A one-dimensional atom ABC with contact forces

The real line holds one particle A of mass 5 and charge −1, one particle B of mass 2 and charge −1 and a fixed centre C of charge 1. H = Σpᵢ²/2mᵢ + Σgᵢⱼδ(xᵢ − xⱼ) over three pairs (ħ = 1), with the charges' products g(AB) = 1, g(AC) = −1 and g(BC) = −1. Is ABC stable, and where is the bottom E of its spectrum?

Decimal bounds, including those on the margin of stability, are rounded outwards (lower ones down, upper ones up). Percentages come from the printed bounds.

A pair of reduced mass μ has the cusp exp(−κ|x|), with κ = −μg: κ(AB) = −1 × 10/7 = −10/7, κ(AC) = 1 × 5 = 5 and κ(BC) = 1 × 2 = 2. So AC is bound at −½ × 5 × 1 = −5/2 and BC is bound at −½ × 2 × 1 = −1.

Share each particle's kinetic energy equally among its attractive pairs (one for A, one for B), which then have reduced masses μ(AC) = 5 and μ(BC) = 2. Dropping the AB repulsion leaves E ≥ −Σμg²/2 = −7/2 = −3.5000.

Barta: E is at least the least Hψ/ψ of any positive ψ. The product ψ of the three cusps cancels every δ, and decays in each gap at the rate a = Σκ of the pairs spanning it. With vᵢ = −∂ᵢ ln ψ/mᵢ, the three orderings up to reflection have
ordering | a | v | Hψ/ψ = −Σ½mv² | probability
ABC | 25/7, 7 | −5/7, −12/7, 0 | −125/98 − 144/49 = −59/14 | 2/39
ACB | 25/7, 4/7 | −5/7, 0, 2/7 | −125/98 − 4/49 = −19/14 | 49/78
BAC | 4/7, 7 | −2/7, −9/7, 0 | −4/49 − 405/98 = −59/14 | 25/78
The least value, in ABC and BAC, proves E ≥ −59/14 ≥ −4.2143. The probabilities go as 1/Πa, and averaging gives E ≤ −1321/546 ≤ −2.4194.

The v need not be a gradient. Squaring ∂ᵢ + mᵢvᵢ proves E ≥ −max Σ½mv² whenever the separation speeds of two neighbours, before and after their exchange, add up to at least −2g: −2 for AB, 2 for AC and 2 for BC. The centre C keeps v = 0. The optimum rounds to this, with v reversed and negated in mirror images.
ordering | v | Σ½mv²
ABC | −0.36, −1.53, 0 | 2.6649
ACB | −0.98, 0, 0.47 | 2.6219
BAC | −0.19, −1.02, 0 | 2.6371
In ACB, for instance, AC has 0.98 + 1.02 = 2 with CAB and CB has 0.47 + 1.53 = 2 with ABC. Hence E ≥ −2.6649.

For an upper bound, let the rate in a gap depend freely on the two groups that it separates: a = 4.4 for A–BC, 0.61 for B–AC and 6.2 for C–AB.
ordering | probability | v | Σ½mv² | contacts Σga
ABC | 0.0544 | −0.88, −0.9, 0 | 2.746 | 4.4 − 6.2 = −1.8
ACB | 0.5531 | −0.88, 0, 0.305 | 2.029 | −4.4 − 0.61 = −5.01
BAC | 0.3925 | −0.305, −1.118, 0 | 3.218 | 0.61 − 6.2 = −5.59
The unrounded entries give E ≤ −2.5283, and sums of 3, 8 and 24 such functions give −2.5503, −2.5726 and −2.5750 (0.40 s).

Against E ≤ −2.5750, relative gaps are 36% for shared kinetic energy, 64% for Barta and 2.2% for the unrounded v, whose bound is −2.6325 (5 ms). Dropping the AB repulsion lowers that to −3.500. Uncertified, the optimum's multipliers (and the trial state) give probability 0.478 (0.519) to ACB, 0.428 (0.423) to BAC and 0.094 (0.058) to ABC, while ⟨δ⟩ is 0.33 (0.42) for AB, 4.69 (4.84) for AC and 0.91 (0.73) for BC.

Thresholds are −5/2 for B + AC, −1 for A + BC and 0 for C + AB. So ABC is stable, by at least 0.0750 and at most 0.1325, against B + AC.